Temple and Schur bounds for Fe₄ as a square with coupled diagonals

All 4 sites are Fe³⁺ (s = 5/2). H = Σ J Sᵢ·Sⱼ over 6 bonds (model values, cm⁻¹):
J = 11 on 1–3, 2–4, 3–4
J = 10 on 1–2, 1–4, 2–3
Bound E(S), the lowest energy of total spin S, and find the ground state's spin.

Bounds are rounded outwards (lower ones down, upper ones up), and the squared elements w and the terms of Schur's sum are rounded up. Errors and differences come from the printed numbers.

With S(…) summing spins, H is H₀ = 10 S₁·S₄ + 11 S(1,4)·S₃ + 10 S(1,3,4)·S₂ plus V = S₂·S₄. If S(1,4) and S(1,3,4) have spins a and b, H₀ has Kambe's levels ε = −0.5 a(a+1) + 0.5 b(b+1) + 5 S(S+1) − 179.375. Also S₂·S₄ ≥ −(5/2)×(5/2 + 1) = −8.75.

By Weyl, a sector's nth level is at least its nth ε − 8.75; ρ is this bound for n = 2. Its first Kambe state has ⟨H⟩ = η ≥ E, where each bond of V adds J × projection factors × the dot product of the groups it joins. V's squared elements w to other states follow from 6j symbols, and only nonzero ones are listed. Temple gives E ≥ η − Σw/(ρ − η) if η < ρ. The Schur complement gives E ≥ L if L < ρ and Σ w/(ε − 8.75 − L) ≤ η − L.

S = 0, 6 multiplets: (a, b) = (5, 5/2) at ε = −190, (4, 5/2) at −185, (3, 5/2) at −181, (2, 5/2) at −178, …
  η = −190 + 1×(6/7)×(−35/4) = −197.5, and ρ = −193.75.
  To (4, 5/2) at −185: w < 1.91
  Temple: E ≥ −197.5 − 1.91/3.75 ≥ −198.010.
  Schur: L = −197.955 works, as 1.91/4.205 ≤ 0.4543 ≤ 0.455.

S = 1, 15 multiplets: (a, b) = (5, 5/2) at ε = −180, (4, 3/2) at −177.5, (5, 7/2) at −176.5, (4, 5/2) at −175, …
  η = −180 + 1×(6/7)×(−31/4) = −2613/14, between −186.64286 and −186.64285, and ρ = −186.25.
  To (4, 3/2) at −177.5: w < 1.426
  To (5, 7/2) at −176.5: w < 0.76531
  To (4, 5/2) at −175: w < 1.4982
  To (4, 7/2) at −171.5: w < 0.0094483
  Temple: E ≥ −186.64286 − 3.6989583/0.39285 ≥ −196.059, worse than Weyl's −188.75.
  Schur: L = −188.055 works, as 1.426/1.805 + 0.76531/2.805 + 1.4982/4.305 + 0.0094483/7.805 ≤ 0.79003 + 0.27284 + 0.34802 + 0.00122 = 1.41211 ≤ 1.41214.

Diagonalization certifies −197.76242 ≤ E(0) ≤ −197.76241. Errors from that upper end, relative to η − E ≈ −197.5 + 197.76241 = 0.26241, with Schur and Ritz keeping the lowest Kambe states exactly:
  Weyl: ≥ −198.75 (376%)
  Temple: ≥ −198.010 (94%)
  1 state: ≥ −197.955 (73%), ≤ −197.5 (100%)
  2 states: ≥ −197.774 (4.4%), ≤ −197.746 (6.3%)
  3 states: ≥ −197.76294 (0.20%), ≤ −197.76159 (0.31%)
  5 states: ≥ −197.76243 (<0.01%), ≤ −197.76241 (<0.01%)
Second-order perturbation theory, −197.5 − 1.91/5 ≈ −197.882, is too low by 46% of η − E.

For other spins Weyl gives E(2) ≥ −168.75 from (5, 5/2), E(3) ≥ −138.75 from (5, 5/2), E(4) ≥ −98.75 from (5, 5/2), and no less for the rest. So S = 0 is lowest, by between −188.055 + 197.76241 = 9.70741 and −186.64285 + 197.76242 = 11.11957 cm⁻¹.